Ground-state bootstrap of a chain of quartic oscillators

On the whole of ℝ⁴, with ħ = 1, H = ½(p_x² + p_y² + p_z² + p_w²) + V and
  V = (x² + y² + z² + w²) + 0.25(x⁴ + y⁴ + z⁴ + w⁴) + 0.25[(x² − y²)² + (y² − z²)² + (z² − w²)²] − x.
Bound the ground energy E₀ on both sides.

Bounds, including derived ones, are rounded outwards (lower ones down, upper ones up). Widths, growth factors and percentages come from the printed numbers, and keep two significant digits.

Expanded, V = 0.5x⁴ − 0.5x²y² + 0.75y⁴ − 0.5y²z² + 0.75z⁴ − 0.5z²w² + 0.5w⁴ + x² + y² + z² + w² − x. The ground state is invariant under w → −w, z → −z and y → −y. The partial derivatives of V are
  V_x = 2x³ − xy² + 2x − 1
  V_y = −x²y + 3y³ − yz² + 2y
  V_z = −y²z + 3z³ − zw² + 2z
  V_w = −z²w + 2w³ + 2w
Stationarity, ⟨[H, O]⟩ = 0, gives
  O = xp_x: ⟨p_x²⟩ = 2⟨x⁴⟩ − ⟨x²y²⟩ + 2⟨x²⟩ − ⟨x⟩
  O = yp_y: ⟨p_y²⟩ = −⟨x²y²⟩ + 3⟨y⁴⟩ − ⟨y²z²⟩ + 2⟨y²⟩
  O = zp_z: ⟨p_z²⟩ = −⟨y²z²⟩ + 3⟨z⁴⟩ − ⟨z²w²⟩ + 2⟨z²⟩
  O = wp_w: ⟨p_w²⟩ = −⟨z²w²⟩ + 2⟨w⁴⟩ + 2⟨w²⟩
  O = p_x: 2⟨x³⟩ − ⟨xy²⟩ + 2⟨x⟩ − 1 = 0
So E₀ = ⟨ε⟩, with ε = 1.5x⁴ − 1.5x²y² + 2.25y⁴ − 1.5y²z² + 2.25z⁴ − 1.5z²w² + 1.5w⁴ + 2x² + 2y² + 2z² + 2w² − 1.5x.

Every state has ⟨O†O⟩ ≥ 0, and the ground state also has ⟨O†[H, O]⟩ ≥ 0, as O cannot lower its energy. For O = ∂_x + W, with a polynomial W, these are ⟨P⟩ ≥ 0 and ⟨N⟩ ≥ 0, where
  P = xV_x + W² − W_x, N = ½V_xx − 2WV_x + 0.5|∇W|², and likewise in the other variables.

From below:
  O = ∂_x − 0.5 + 1.5x + 0.3x² − 0.2y²: P₁ = 2.09x⁴ − 1.12x²y² + 0.04y⁴ + 0.9x³ − 0.6xy² + 3.95x² + 0.2y² − 3.1x − 1.25
  O = ∂_y + 1.5y: P₂ = −x²y² + 3y⁴ − y²z² + 4.25y² − 1.5
  O = ∂_z + 1.5z: P₃ = −y²z² + 3z⁴ − z²w² + 4.25z² − 1.5
  O = ∂_w + 1.5w: P₄ = −z²w² + 2w⁴ + 4.25w² − 1.5
  ε − 0.5P₁ − 0.5P₂ − 0.5P₃ − 0.5P₄ = 0.455x⁴ − 0.44x²y² + 0.73y⁴ − 0.5y²z² + 0.75z⁴ − 0.5z²w² + 0.5w⁴ − 0.45x³ + 0.3xy² + 0.025x² − 0.225y² − 0.125z² − 0.125w² + 0.05x + 2.875
This equals 2.77 + vᵀGv, where the positive pivots of G's Gaussian elimination show that it is a sum of squares:
  v = (w², z², y², x², x, 1), G = [0.5, −0.25, 0, 0, 0, −0.0625; −0.25, 0.75, −0.25, 0, 0, −0.0625; 0, −0.25, 0.73, −0.22, 0.15, −0.1125; 0, 0, −0.22, 0.455, −0.225, −0.06; 0, 0, 0.15, −0.225, 0.145, 0.025; −0.0625, −0.0625, −0.1125, −0.06, 0.025, 0.105], pivots ≈ 0.50, 0.63, 0.63, 0.38, 0.030, 0.011
Hence E₀ ≥ 2.77.

From above:
  O = ∂_x + 2.2x: N₅ = −8.8x⁴ + 4.4x²y² − 5.8x² − 0.5y² + 4.4x + 3.42
  O = ∂_y + 2.3y: N₆ = 4.6x²y² − 13.8y⁴ + 4.6y²z² − 0.5x² − 4.7y² − 0.5z² + 3.645
  O = ∂_z + 2.3z: N₇ = 4.6y²z² − 13.8z⁴ + 4.6z²w² − 0.5y² − 4.7z² − 0.5w² + 3.645
  O = ∂_w + 2w: N₈ = 4z²w² − 8w⁴ − 0.5z² − 5w² + 3
  −ε − 0.27N₅ − 0.27N₆ − 0.27N₇ − 0.31N₈ − 0.14V_x = 0.876x⁴ − 0.93x²y² + 1.476y⁴ − 0.984y²z² + 1.476z⁴ − 0.982z²w² + 0.98w⁴ − 0.28x³ + 0.14xy² − 0.299x² − 0.461y² − 0.441z² − 0.315w² + 0.032x − 3.6817
This equals −4.04 + vᵀGv:
  v = (w², z², y², x², x, 1), G = [0.98, −0.491, 0, 0, 0, −0.1575; −0.491, 1.476, −0.492, 0, 0, −0.2205; 0, −0.492, 1.476, −0.465, 0.07, −0.2305; 0, 0, −0.465, 0.876, −0.14, −0.17; 0, 0, 0.07, −0.14, 0.041, 0.016; −0.1575, −0.2205, −0.2305, −0.17, 0.016, 0.3583], pivots ≈ 0.98, 1.2, 1.3, 0.71, 0.019, 0.030
Hence E₀ ≤ 4.04.

Give weight 1 to x, y, z and w and weight 2 to each momentum. Both conditions, for all O up to a total weight, and stationarity, for products of two such O, form a semidefinite program in the moments. Its least and greatest ⟨H⟩ bound E₀, and its duals are checked exactly. The width between the bounds is relative to the zero-point energy, E₀ − min V ≈ 3.42.

constraints | free moments | lower | upper | width | seconds
⟨V⟩ with position moments only | 19 | −0.2281 | none | — | 0.05
weight 2, without ⟨O†[H, O]⟩ ≥ 0 | 18 | 2.80 | none | — | 0.08
weight 2 (19 operators) | 25 | 2.80 | 3.97 | 0.34 | 0.08
weight 3 (55 operators) | 82 | 3.1922 | 3.224 | 0.0093 | 0.5
weight 4 (140 operators) | 190 | 3.194970 | 3.19531 | 9.9×10⁻⁵ | 6

Trial states give E₀ ≤ 3.1970 (Hartree product) and E₀ ≤ 3.194988 (15 oscillator states a variable). The bootstrap's upper bound passes the first at weight 4.

With constraints left out at weight 3, each bound's distance from the opposite end of the best interval, [3.194970, 3.194988], grows by the factor in brackets:

restriction | lower | upper
momenta appear in no product | 3.1857 (×3.3) | 3.96 (×26)
no O above weight 2 mixes variables | 3.172 (×8.2) | 3.246 (×1.8)
⟨O†O⟩ only without momenta | 1.65 (×550) | 3.91 (×25)
⟨O†[H, O]⟩ ≥ 0 only to weight 2, stationarity kept | 2.80 (×140) | 3.97 (×27)
⟨O†O⟩ only to weight 2 | 2.80 (×140) | 3.95 (×26)

The same constraints bound other means. The further columns are uncertified.

mean of | certified at weight 3 | a loose optimum at weight 2, without ⟨O†[H, O]⟩ ≥ 0 | Hartree product state
x | [0.2952, 0.3000] | 0.27 | 0.30
x² | [0.3487, 0.3540] | 0.38 | 0.35
y² | [0.2597, 0.2687] | 0.33 | 0.26
z² | [0.2575, 0.2665] | 0.33 | 0.26
w² | [0.2724, 0.2783] | 0.33 | 0.28
x²y² | [0.0945, 0.1046] | 0.13 | 0.093
z²w² | [0.072, 0.083] | 0.11 | 0.073
y²w² | [0.070, 0.085] | 0.11 | 0.073
x⁴ | [0.3247, 0.3345] | 0.23 | 0.33

O = w − 0.34xw + 0.56x²w + 0.73y²w + 0.71z²w has zero mean, ⟨O[H, O]⟩ ≤ 1.4158 and ⟨O²⟩ ≥ 0.5972, so E₁ − E₀ ≤ 2.371 (diagonalization gives 1.803). The variance of x is at least 0.258, so the dipole sum rule makes its polarizability at least 4 × 0.258² ≥ 0.266. A Gaussian with variances 0.26, 0.26, 0.26 and 0.27, centred at (0.29, 0, 0, 0), gives E₀ ≤ 3.2199, above the best upper bound by 0.73% of the zero-point energy.